11 repelling beads joined by 10 springs into a chain of 11

Classical beads a to k move in a plane. Each of the springs ab, bc, cd, de, ef, fg, gh, hi, ij, jk has the energy r²/2, and each of the 55 pairs of beads adds 1/r, r being their distance. Springs can cross. Enclose the lowest energy E₀.

Bounds are rounded outwards (lower ones down, upper ones up), and the best c down. Gaps come from the printed bounds.

For any w > 0, 1/r ≥ m(w) − wr²/2 with m = (3/2)w^(1/3), and equality at w = 1/r³. Giving each pair a weight w leaves Σ m(w) plus a quadratic form in the positions, with the matrix Ω = L − L(w), where L is the springs' graph Laplacian and L(w) that of the weights. So Ω ⪰ 0 proves E₀ ≥ Σ m(w).

Equal weights. The degrees are 1, 2, 2, 2, 2, 2, 2, 2, 2, 2, 1, and det(λ − L) = λ(λ⁵ − 9λ⁴ + 28λ³ − 35λ² + 15λ − 1)(λ⁵ − 11λ⁴ + 44λ³ − 77λ² + 55λ − 11). Its lowest nonzero root, 0.08101, must cover the eigenvalue 11w of L(w), so w = 0.007364 (rounded down) and E₀ ≥ 16.05.

Paths. There are 10, 9, 8, 7, 6, 5, 4, 3, 2, 1 pairs at graph distances D = 1, 2, 3, 4, 5, 6, 7, 8, 9, 10. Try w = c/D³. By Cauchy–Schwarz a pair's r² is at most D times the sum of r² along a shortest path, so it loads each spring there by c/D², shared equally among such paths. The loads, divided by c, are
ef fg: 1 + 2/4 + 3/9 + 4/16 + 5/25 + 5/36 + 4/49 + 3/64 + 2/81 + 1/100 = 2.5854
de gh: 1 + 2/4 + 3/9 + 4/16 + 4/25 + 4/36 + 4/49 + 3/64 + 2/81 + 1/100 = 2.5176
cd hi: 1 + 2/4 + 3/9 + 3/16 + 3/25 + 3/36 + 3/49 + 3/64 + 2/81 + 1/100 = 2.367
bc ij: 1 + 2/4 + 2/9 + 2/16 + 2/25 + 2/36 + 2/49 + 2/64 + 2/81 + 1/100 = 2.0895
ab jk: 1 + 1/4 + 1/9 + 1/16 + 1/25 + 1/36 + 1/49 + 1/64 + 1/81 + 1/100 = 1.5498
Loads up to 1 keep Ω ⪰ 0, so c ≈ 0.3868. The unrounded c gives m ≈ 1.0929, 0.5465, 0.3643, 0.2732, 0.2186, 0.1822, 0.1561, 0.1366, 0.1214, 0.1093 and E₀ ≥ 24.28. Testing Ω directly allows c = 0.4171, for 24.90.

Free weights. E is convex in the Gram matrix of the beads, so its minimum in 10 dimensions is easy to find, and its unrounded distances give the best w, here rounded down.
pairs | D | r | w | m
ab jk | 1 | 1.133 | 0.686 | 1.3229
bc ij | 1 | 1.277 | 0.48 | 1.1745
cd hi | 1 | 1.337 | 0.418 | 1.1215
de gh | 1 | 1.368 | 0.39 | 1.0959
ef fg | 1 | 1.381 | 0.379 | 1.0855
ac ik | 2 | 2.410 | 0.0714 | 0.6223
bd hj | 2 | 2.614 | 0.0559 | 0.5735
ce gi | 2 | 2.705 | 0.0505 | 0.5544
df fh | 2 | 2.748 | 0.0481 | 0.5455
eg | 2 | 2.761 | 0.0474 | 0.5429
ad hk | 3 | 3.747 | 0.019 | 0.4003
be gj | 3 | 3.982 | 0.0158 | 0.3764
cf fi | 3 | 4.085 | 0.0146 | 0.3666
dg eh | 3 | 4.129 | 0.0142 | 0.3632
ae gk | 4 | 5.115 | 0.00747 | 0.2932
bf fj | 4 | 5.362 | 0.00648 | 0.2797
cg ei | 4 | 5.466 | 0.00612 | 0.2744
dh | 4 | 5.497 | 0.00602 | 0.2729
af fk | 5 | 6.496 | 0.00364 | 0.2307
bg ej | 5 | 6.743 | 0.00326 | 0.2224
ch di | 5 | 6.834 | 0.00313 | 0.2194
ag ek | 6 | 7.877 | 0.00204 | 0.1902
bh dj | 6 | 8.111 | 0.00187 | 0.1848
ci | 6 | 8.171 | 0.00183 | 0.1835
ah dk | 7 | 9.244 | 0.00126 | 0.1620
bi cj | 7 | 9.448 | 0.00118 | 0.1585
ai ck | 8 | 10.581 | 0.000844 | 0.1418
bj | 8 | 10.725 | 0.00081 | 0.1398
aj bk | 9 | 11.858 | 0.000599 | 0.1264
ak | 10 | 12.992 | 0.000456 | 0.1155
Ω has the diagonal 0.207, 0.748, 0.952, 1.043, 1.084, 1.096, 1.084, 1.043, 0.952, 0.748, 0.207, and exact elimination finds only the positive pivots 0.207, 0.272, 0.305, 0.320, 0.320, 0.307, 0.280, 0.234, 0.156, 0.02. So E₀ ≥ 25.426. Weights of 14 digits (<0.01 s) give 25.439145, and with the best of 150 descents in 2D,
25.439145 ≤ E₀ ≤ 25.439146.

Relative to the upper bound, the gap is 37% with equal weights, 4.6% with paths, 2.1% with the best c and under 0.0001% with free weights. The relaxed optimum spans 1 dimension (numerically), with Σx² = 194 along its principal axis. In a ground state the form ½ Σ Ω_ij x_i·x_j of the 14-digit weights can't exceed their gap, 1×10⁻⁶. Past its lowest 2, the eigenvalues of that Ω exceed 0.035, so the squared distances from a line sum to at most 6×10⁻⁵.